The one-dimensional soft-Coulomb model of He₃²⁺

Four electrons on a continuous line repel by w(r) = 1/√(r² + 1), in atomic units. Fixed nuclei of charges 2, 2 and 2 at x = −2.75, 0.25 and 2.75 attract each with v(x) = −2/√((x + 2.75)² + 1) − 2/√((x − 0.25)² + 1) − 2/√((x − 2.75)² + 1). E is the lowest singlet, and E′ the second singlet. Nuclear repulsion is not included.

Bounds, including those on v, orbital energies and Onsager's cost, are rounded outwards (lower ones down, upper ones up). Gaps and the percentage recovered come from the printed numbers.

Cutting the line at ±11 with Neumann conditions can only lower E, and v ≥ −0.571 outside. With one, two, three or four electrons out there, their repulsion dropped and the rest bounded as below, the energy is at least −7.320 − 0.571 = −7.891, −5.419 − 2 × 0.571 = −6.561, −3.003 − 3 × 0.571 = −4.716 or −4 × 0.571 = −2.284. So a lower bound for |x| < 11 holds on the whole line, up to −7.891.

At the nuclei, v(−2.75) = −2 − 2/√10 − 2/√31.25 = −2.990, v(0.25) = −2/√10 − 2 − 2/√7.25 = −3.375 and v(2.75) = −2/√31.25 − 2/√7.25 − 2 = −3.101. Inside the cuts, orbitals 1 to 6 have energies of at least −3.003, −2.651, −2.420, −1.918, −1.523, −1.204. Dropping w gives E ≥ −2 × 3.003 − 2 × 2.651 = −11.308.

Onsager: w is positive definite, so the four electrons with countercharges 1.2, 1.3 and 1.2 at −2.75, 0.25 and 2.75 have energy ≥ 0, self-terms included. In place of their repulsion, v becomes −0.8/√((x + 2.75)² + 1) − 0.7/√((x − 0.25)² + 1) − 0.8/√((x − 2.75)² + 1), at a cost of ½(4 + 1.2² + 1.3² + 1.2²)w(0) + 1.56w(2.5) + 1.56w(3) + 1.44w(5.5) ≤ 5.616. The new levels inside the cuts give E ≥ −2 × 1.091 − 2 × 0.908 − 5.616 = −9.614, recovering 65% of w's effect (about 2.60).

A preliminary trial state gives E ≤ −8.7. Bazley's inequality w ≥ P[P(w + c)⁻¹P]⁻¹P − c holds for any projection P and shift c > 0. If P keeps the orbital products with energy under the cutoff −8.7 + 6c, all others stay at or above −8.7, and a finite matrix gives the bound. Projected singly, the pairs in the orbitals (1,1,2,2), even or odd under exchange, would trade means for harmonic means:
pair | number | ⟨w⟩ | 1/⟨1/(w + 0.1)⟩ − 0.1
(1,1) even | 1 | 0.670 | 0.588
(1,2) odd | 3 | 0.483 − 0.106 ≈ 0.377 | 0.337
(1,2) even | 1 | 0.483 + 0.106 ≈ 0.589 | 0.499
(2,2) even | 1 | 0.498 | 0.369
First order is about −11.308 + 0.670 + 3 × 0.377 + 0.589 + 0.498 ≈ −8.420. The cutoff −8.1 keeps 143 singlets and gives −8.717. The best trial state's main configurations in the first eight orbitals have these uncertified weights.
orbitals | energy | in that matrix's lowest state | in the best trial state
(1,1,2,2) | −2 × 3.003 − 2 × 2.651 = −11.308 | 0.6765 | 0.6738
(1,2,2,3) | −3.003 − 2 × 2.651 − 2.420 = −10.725 | 0.1148 | 0.1144
(1,1,2,4) | −2 × 3.003 − 2.651 − 1.918 = −10.575 | 0.0851 | 0.0854
(1,1,2,3) | −2 × 3.003 − 2.651 − 2.420 = −11.077 | 0.0568 | 0.0567
(1,1,3,3) | −2 × 3.003 − 2 × 2.420 = −10.846 | 0.0356 | 0.0360
(1,2,3,3) | −3.003 − 2.651 − 2 × 2.420 = −10.494 | 0.0052 | 0.0053
(1,1,2,6) | −2 × 3.003 − 2.651 − 1.204 = −9.861 | 0.0045 | 0.0048
all others | – | 0.0215 | 0.0236

Rayleigh–Ritz with walls at ±11 gives upper bounds, and gaps are relative to w's effect, 2.60.
c | cutoff | Neumann states | lower | upper | gap | time
0.1 | −8.1 | 143 | −8.7167 | −8.7082 | 0.33% | 0.11 s
0.3 | −6.9 | 432 | −8.7120 | −8.7092 | 0.11% | 0.24 s
0.5 | −5.7 | 1090 | −8.7107 | −8.7095 | 0.046% | 0.90 s
At the fixed cutoff −6.9, c = 0.015 gives −8.7137, c = 0.15 gives −8.7127, c = 0.3 gives −8.7120 and c = 0.33 gives only the omitted states' −6.9 − 6 × 0.33 = −8.88. Altogether −8.7107 ≤ E ≤ −8.7095.

The same method encloses the other state.
state | bound without w (inside the cuts) | main orbitals and weight | lower | upper | minus E
second singlet | −11.077 | (1,1,3,3), 35% | −8.4072 | −8.4057 | [0.3023, 0.3050]

Moving the three nuclei gives:
spacings | nuclear repulsion | that plus E | E′ − E
2, 1.5 | 4w(1.5) + 4w(2) + 4w(3.5) = 5.1065 | [−5.0899, −5.0880] | [0.5579, 0.5640]
2.5, 2 | 4w(2) + 4w(2.5) + 4w(4.5) = 4.1421 | [−5.2460, −5.2426] | [0.4266, 0.4338]
3, 2.5 | 4w(2.5) + 4w(3) + 4w(5.5) = 3.46602 | [−5.2447, −5.2434] | [0.3023, 0.3050]
3.5, 3 | 4w(3) + 4w(3.5) + 4w(6.5) = 2.9720 | [−5.2049, −5.2025] | [0.2023, 0.2105]
4.5, 4 | 4w(4) + 4w(4.5) + 4w(8.5) = 2.3052 | [−5.1551, −5.1508] | [0.1202, 0.1299]
So along this path the total has a local minimum between (2, 1.5) and (3.5, 3).